Weighted cluster bounds for the extended Hubbard model of polythienoacene

An infinite chain of C2S units is modelled by one π orbital on each of the sites A, B (carbon); C (sulfur). Each cell's bonds, with the far end's cell offset in brackets, are of three types:
  α: A–B, with t = 2.6
  β: B–A(1), with t = 2.2
  γ: A–C, C–B(1), with t = 1.7
Coordination numbers are 3 for A and B, and 2 for C.

  H = Σ_bonds [−t T_ij + V q_i q_j] + Σ_sites (U/2) q_i²,

with T_ij = Σ_σ (c†_iσ c_jσ + h.c.) and q_i = n_i − Z_i. Here V = 2 and U = 6; Z = 1 on A and B; Z = 2 on C. Energies are in eV. There are n = 4/3 electrons per site, or 4 per cell, and e is the ground-state energy per site. How well do clusters of 2 to 8 sites bound e from below?

Bounds are rounded outwards (lower ones down, upper ones up), and levels are rounded down unless marked “about”; a tiny safety margin can shift even round values. Unless stated otherwise, gaps and percentages come from the printed numbers.

Single bonds. Sharing each site's terms equally among its bonds writes H − μ Σ q_i, with μ = 6.2, as a sum of two-site operators h.
  α, 1 per cell (1 = A, 2 = B): h = −2.6 T_12 + 2 q_1 q_2 + (q_1² + q_2²) − (31/15)(q_1 + q_2). With N = 0 to 4 electrons the lowest levels are 122/15, 7/15, −5.2, −11/3 and −2/15.
  β, 1 per cell (1 = B, 2 = A): h = −2.2 T_12 + 2 q_1 q_2 + (q_1² + q_2²) − (31/15)(q_1 + q_2). The levels are 122/15, 13/15, −4.4, −49/15 and −2/15.
  γ, 2 per cell (1 = A, 2 = C): h = −1.7 T_12 + 2 q_1 q_2 + q_1² + 1.5 q_2² − (31/15) q_1 − 3.1 q_2. The levels are 289/15, 8.8133, 0.9436, −1.0983 and −16/15.
A cell has ⟨Σ q_i⟩ = 0, so e ≥ [−5.2 − 4.4 + 2 × (−1.0983)]/3 = −3.9322.

Upper bounds come from trial states. Uncorrelated sites, filled at random so as to minimize just the on-site terms, have energy 0. A Hartree–Fock state with no appreciable local spins and about equal densities on equivalent sites gives e ≤ −1.7770. Matrix-product states of bond dimension 16, 40 and 100 give e ≤ −1.8588, −1.8745 and −1.8751. A gap is the distance from a lower bound to −1.8751, relative to the energy 1.8751 gained over the uncorrelated sites.

Anderson's clusters. Averaging a ground state over the lattice's symmetries keeps its energy and gives equivalent terms equal means. The equivalent sites are A ~ B. So if a cluster operator h has the same total coefficient, for each type of term, as one cell of H − μ Σ q_i, then 3e = ⟨h⟩, which is at least the lowest level λ of h over all sectors of particle number and Sᶻ. Each bound has its own best μ, and a cluster's means refer to a mixture of the lowest states of h with the right density. Several clusters (I, II, …) may share h, and then their λ add. In equal sharing, each of them counts once for every symmetric copy that it has per cell. The table gives the lower bound on e when each total is shared equally, and when the shares are optimized. Sites are named by position, so B1 is site B of cell 1.
row | sites | shape | bonds | largest sector | equal weights | optimized | gap | seconds
(a) | A0 B0 A1; A0 B0 C0 | path; path | 1α 1β; 1α 1γ | 9 | −3.0401 | −2.7368 | 46% | 0.2
(b) | A0 B0 C0; B0 A1 C1 | path; path | 1α 1γ; 1β 1γ | 9 | −3.3548 | −3.3260 | 77% | 0.1
(c) | A0 B0 C0 A1 | path | 1α 1β 1γ | 36 | −2.5696 | −2.5145 | 34% | 0.1
(d) | B0 A1 B1 C1 | star | 1α 1β 1γ | 36 | −2.4392 | −2.2641 | 21% | 0.1
(e) | A0 B0 C0 A1 B1 | 5-ring | 2α 1β 2γ | 100 | −2.3594 | −2.3096 | 23% | 0.1
(f) | A0 C0 A1 B1 A2 | tree | 1α 1β 2γ | 100 | −2.4007 | −2.1035 | 12% | 0.3
(g) | A0 B0 C0 A1 B1 A2 | 5-ring, one dangling site | 2α 2β 2γ | 400 | −2.1859 | −2.0632 | 10% | 0.6
(h) | C0 A1 B1 A2 B2 C2 | tree | 2α 1β 2γ | 400 | −2.2958 | −2.1958 | 17% | 0.3
(i) | A0 B0 C0 A1 B1 A2 B2 | 5-ring, two dangling sites | 3α 2β 2γ | 1225 | −2.1776 | −2.0361 | 8.6% | 2
(j) | C0 A1 B1 C1 A2 B2 C2 | 5-ring, two dangling sites | 2α 1β 4γ | 1225 | −2.2374 | −2.0952 | 12% | 1
(k) | A0 B0 C0 A1 B1 C1 A2 B2 | two 5-rings | 3α 2β 4γ | 4900 | −2.1157 | −1.9868 | 6.0% | 11
With equal weights (j) loses to some smaller cluster. Optimized, (f) with 5 sites beats every equal-weight row. At equal size, optimized (f) beats (e) despite having fewer bonds.

Number the sites as listed, from 1. Row (a) has bonds α 12, β 23 in I and α 12, γ 13 in II. Its optimized weights, at μ = 3.1, round to
  h on I = −2.04 T_12 − 2.2 T_23 + 0.58 q_1² + 3.4 q_2² + 0.89 q_3² + 1.37 q_1 q_2 + 2 q_2 q_3 − 0.39 q_1 − 2.87 q_2 − 0.87 q_3.
  h on II = −0.56 T_12 − 3.4 T_13 + 1.65 q_1² − 0.52 q_2² + 3 q_3² + 0.63 q_1 q_2 + 4 q_1 q_3 − 1.81 q_1 − 0.26 q_2 − 3.1 q_3.
With 0, 1, 2, … electrons the lowest levels are about 12.37, 1.55, −4.45, −5.018, −5.015, −1.93, 4.11 on I; 30.03, 11.98, −1.12, −3.195, −3.193, −3.200, −0.31 on II. The proved minima give e ≥ [−5.0178 − 3.1999]/3 ≥ −2.7393. A separate certificate, not shown, has less rounded coefficients, and its own minima over all particle numbers give −2.7368.

Row (f) has bonds α 34, β 45, γ 12 24. Its optimized weights, at μ = 1.25, round to
  h = −2.6 T_34 − 2.2 T_45 − 1.1 T_12 − 2.3 T_24 − 0.03 q_1² + 0.4 q_3² + 5.4 q_4² + 0.23 q_5² + 3 q_2² + 2 q_3 q_4 + 2 q_4 q_5 + 0.47 q_1 q_2 + 3.53 q_2 q_4 − 0.24 q_1 − 0.31 q_3 − 1.71 q_4 − 0.24 q_5 − 1.25 q_2.
The levels are about 35.00, 15.19, 2.10, −3.36, −6.307, −6.310, −6.311, −6.309, −6.311, −2.24, 7.50. The proved minimum gives e ≥ −6.3109/3 ≥ −2.1037. A separate certificate with less rounded coefficients gives −2.1035.

Row (g) has bonds α 12 45, β 24 56, γ 13 35. Its optimized weights, at μ = 1.77, round to
  h = −0.28 T_12 − 2.32 T_45 − 0.59 T_24 − 1.61 T_56 − 1.28 T_13 − 2.12 T_35 + 0.17 q_1² + 0.58 q_2² + 1.41 q_4² + 3.66 q_5² + 0.18 q_6² + 3 q_3² + 0.3 q_1 q_2 + 1.7 q_4 q_5 + 0.76 q_2 q_4 + 1.24 q_5 q_6 + 0.68 q_1 q_3 + 3.32 q_3 q_5 − 0.37 q_1 − 0.49 q_2 − 1.04 q_4 − 1.51 q_5 − 0.13 q_6 − 1.77 q_3.
The levels are about 37.08, 19.83, 7.00, 0.93, −3.27, −4.99, −6.05, −6.189, −6.191, −5.69, −4.69, −0.85, 6.46. The proved minimum gives e ≥ −6.1906/3 ≥ −2.0636. A separate certificate with less rounded coefficients gives −2.0632.

Row (i) has bonds α 12 45 67, β 24 56, γ 13 35. In its certificate, at μ = 2.19, h is the sum over rows of the coefficient times the average of the operators.
operators | equal share | mean at equal shares (uncertified) | optimized coefficient, rounded
T_ij on α bonds, total −2.6:
  T_12 | 1/3 | 1.19 | −0.18
  T_45 | 1/3 | 0.99 | −2.04
  T_67 | 1/3 | 1.41 | −0.38
T_ij on β bonds, total −2.2:
  T_24 | 1/2 | 1.48 | −0.48
  T_56 | 1/2 | 1.08 | −1.72
T_ij on γ bonds, total −3.4:
  T_13 | 1/2 | 0.78 | −1.29
  T_35 | 1/2 | 0.78 | −2.11
q_i² on A and B, total 6:
  q_1² | 1/6 | 0.43 | 0.18
  q_2² | 1/6 | 0.44 | 0.4
  q_4² | 1/6 | 0.45 | 1.15
  q_5² | 1/6 | 0.47 | 3.16
  q_6² | 1/6 | 0.43 | 0.91
  q_7² | 1/6 | 0.37 | 0.2
q_i q_j on α bonds, total 2:
  q_1 q_2 | 1/3 | −0.17 | 0.24
  q_4 q_5 | 1/3 | −0.14 | 1.34
  q_6 q_7 | 1/3 | −0.21 | 0.42
q_i q_j on β bonds, total 2:
  q_2 q_4 | 1/2 | −0.26 | 0.61
  q_5 q_6 | 1/2 | −0.17 | 1.39
q_i q_j on γ bonds, total 4:
  q_1 q_3 | 1/2 | −0.16 | 0.93
  q_3 q_5 | 1/2 | −0.14 | 3.07
q_i on A and B, total −4.38:
  q_1 | 1/6 | 0.22 | −0.42
  q_2 | 1/6 | 0.04 | −0.45
  q_4 | 1/6 | 0.11 | −0.97
  q_5 | 1/6 | 0.14 | −1.59
  q_6 | 1/6 | 0.08 | −0.65
  q_7 | 1/6 | 0.21 | −0.3
The terms that leave no choice add 3 q_3² − 2.19 q_3.
The levels are about 38.76, 21.84, 9.08, 2.95, −1.41, −3.38, −4.78, −5.53, −6.110, −6.105, −5.91, −5.41, −4.52, −0.90, 5.62. The proved minimum gives e ≥ −6.1101/3 = −2.0367. A separate certificate with less rounded coefficients gives −2.0361. Equal weights let ⟨T_67⟩ exceed ⟨T_45⟩ by 0.42, and the optimum brings both to about 1.32.

Reweighting (i) gains 0.1415, or 47% of its gap at equal weights. By the unrounded bounds of separate runs, reweighting only T_ij gives 48% of that gain, only q_i q_j gives 10%, only q_i gives 8% and only q_i² gives 4%. Reweighting all but T_ij gives 50%, all but q_i q_j gives 93%, all but q_i gives 83% and all but q_i² gives 61%.

The gap 0.1610 of (i) splits among the terms of H by the difference of their uncertified means:
term | coefficient per site | mean in the bound | in the best trial state | part of the gap
T_ij on α bonds | −13/15 | 1.324 | 1.444 | −0.104
T_ij on β bonds | −11/15 | 1.121 | 0.825 | 0.217
T_ij on γ bonds | −17/15 | 0.677 | 0.630 | 0.053
q_i² on A and B | 2 | 0.423 | 0.412 | −0.022
q_i² on C | 1 | 0.225 | 0.192 | −0.033
q_i q_j on α bonds | 2/3 | −0.197 | −0.218 | −0.014
q_i q_j on β bonds | 2/3 | −0.156 | −0.103 | 0.035
q_i q_j on γ bonds | 4/3 | −0.102 | −0.080 | 0.029

Result: −1.9868 ≤ e ≤ −1.8751 eV, a gap of 6.0%. The lower bound comes from row (k), by a separate certificate that is not shown. The best mean-field energy found, −1.7770, is too high by 0.0981 to 0.2098.